Certifying the spin gap of 1,3,5-triazine in the extended Hubbard model

The molecule is C₃H₃N₃, with the SMILES c1ncncn1. Its six heavy atoms, numbered in that order, have one π orbital each, and the six bonds are 1–2–3–4–5–6 and 1–6. The Hamiltonian is H = −t Σ hᵢⱼ + Σ εᵢnᵢ + U Σ nᵢ↑nᵢ↓ + V Σ (nᵢ − 1)(nⱼ − 1), where hᵢⱼ = Σσ (c†ᵢσ cⱼσ + h.c.) hops along a bond. Here t = 1, U = 3 and V = 1 on the bonds, so energies are in units of t. The site energy εᵢ is −0.5 on nitrogens 2, 4 and 6, and 0 elsewhere.

For six π electrons in this finite lattice model, E(S) is the lowest energy with total spin S. Which spin lies lowest, and by how much?

Bounds are rounded outwards (lower ones down, upper ones up, after a tiny safety margin that can shift even round values). Gaps and percentages come from the rounded numbers.

The Hückel levels are −2.2656, −1.2808 (twice), 0.7808 (twice) and 1.7656, so six free electrons close a shell below a gap of 2.0616.

S | multiplets | free electrons | E(S) ≤ (numerical eigenvector)
0 | 175 | −9.65 | −6.939
1 | 189 | −7.59 | −5.565
2 | 35 | −5.53 | −3.905
3 | 1 | −1.50 | −1.499

The trial states suggest Δ = E(1) − E(0) ≈ 1.374, but a positive lower bound on Δ needs a lower bound on E(1) above −6.939. We minimize ⟨H⟩ over moments for which ⟨A†B⟩ is a positive semidefinite matrix, and verify the dual solution in interval arithmetic. The sector enters as ⟨A†Z⟩ = 0 for Z = Σnᵢ − 6 and the total Sᶻ − S and S⁺, which annihilate a multiplet's top state. Moments are averaged over the six permutations of the atoms that preserve H. Rung 0 draws A and B from 1, cᵢσ, nᵢ, nᵢ↑nᵢ↓, cᵢ↑cᵢ↓ and the spins Sᵢ, and each later rung adds a family, all together with adjoints, spin-rotated images and i ↔ j.

rung | added | moments | seconds | E(0) ≥ | E(1) ≥ | Δ ≥ | Δ ≤
0 | – | 30 and 52 | 0.1 | −9.501 | −7.501 | −0.562 | 3.936
1 | nᵢ↓cᵢ↑ on the 6 atoms | 40 and 72 | 0.2 | −8.256 | −6.748 | 0.191 | 2.691
2 | c†c and cc on all 15 pairs (the D, Q and G conditions) | 106 and 232 | 1.3 | −7.036 | −5.599 | 1.340 | 1.471
3 | Sᶻᵢcⱼ↑ + S⁻ᵢcⱼ↓ on the 6 bonds | 125 and 270 | 1.5 | −7.035 | −5.599 | 1.340 | 1.470
4 | nᵢcⱼ↑ on the 6 bonds | 158 and 338 | 2.0 | −7.025 | −5.599 | 1.340 | 1.460
5 | c†ⱼ↓cᵢ↑cᵢ↓ on the 6 bonds | 203 and 428 | 2.4 | −7.004 | −5.597 | 1.342 | 1.439
6 | Sᶻᵢcₖ↑ + S⁻ᵢcₖ↓ on the 6 pairs i, k two bonds apart | 251 and 538 | 4.0 | −6.987 | −5.596 | 1.343 | 1.422
7 | the spin-½ parts of c†cc, one factor per atom, on the 6 connected triples | 434 and 955 | 14 | −6.954 | −5.581 | 1.358 | 1.389

Rung 1 is the first to prove Δ > 0, and the last bracket is 2.3% as wide as the expected gap. For the other spins, rung 0 without the condition on S⁺ gives E(S) ≥ −5.501 for all S ≥ 2. So the ground state is a singlet, and these bounds put every other spin at least 1.358 higher. Here the sectors are small enough for verified Cholesky factorizations of H − E. With the numerical eigenvectors they give −6.9399 ≤ E(0) ≤ −6.9398 and −5.5656 ≤ E(1) ≤ −5.5655, so 1.3742 ≤ Δ ≤ 1.3744. The differences of each rung's two lower bounds, 1.508, 1.437, 1.436, 1.426, 1.407, 1.391 and 1.373 from rung 1 on, are only estimates. At rung 7, a rotation-invariant mixture with only ⟨S²⟩ ≥ 2 has 434 moments and gives E(1) ≥ −6.114, a loss of 0.533. Keeping Sᶻ = 1 but dropping the condition on S⁺ gives −5.582, a loss of 0.001.

Some uncertified moments at rung 7, beside the symmetry-averaged trial states', are:

moment | S = 0, optimum | S = 0, trial | S = 1, optimum | S = 1, trial
⟨Sᶻ₁⟩ | 0.000 | 0.000 | 0.167 | 0.167
⟨Sᶻ₂⟩ | 0.000 | 0.000 | 0.167 | 0.167
⟨h₁₂⟩ | 1.243 | 1.248 | 0.915 | 0.917
electrons per orbital at −2.2656 | 1.967 | 1.969 | 1.898 | 1.900
electrons per orbital at −1.2808 | 1.919 | 1.925 | 1.476 | 1.477
electrons per orbital at 0.7808 | 0.081 | 0.075 | 0.524 | 0.523
electrons per orbital at 1.7656 | 0.033 | 0.031 | 0.102 | 0.100

For other values of V the first rungs give these lower bounds on Δ.

V | E(0) ≤ | E(1) ≤ | difference | rung 1 | rung 2 | rung 3 | rung 4 | rung 5 | rung 6 | rung 7
0 | −5.979 | −4.953 | 1.026 | 0.565 | 0.977 | 0.982 | 0.986 | 0.989 | 0.993 | 1.005
0.375 | −6.285 | −5.165 | 1.120 | 0.424 | 1.080 | 1.082 | 1.084 | 1.088 | 1.090 | 1.102
0.75 | −6.649 | −5.397 | 1.252 | 0.277 | 1.218 | 1.218 | 1.219 | 1.221 | 1.222 | 1.236
1.5 | −7.745 | −5.940 | 1.805 | 0.163 | 1.754 | 1.754 | 1.754 | 1.754 | 1.754 | 1.783
3 | −13.799 | −7.916 | 5.883 | 0.590 | 5.396 | 5.396 | 5.396 | 5.396 | 5.396 | 5.455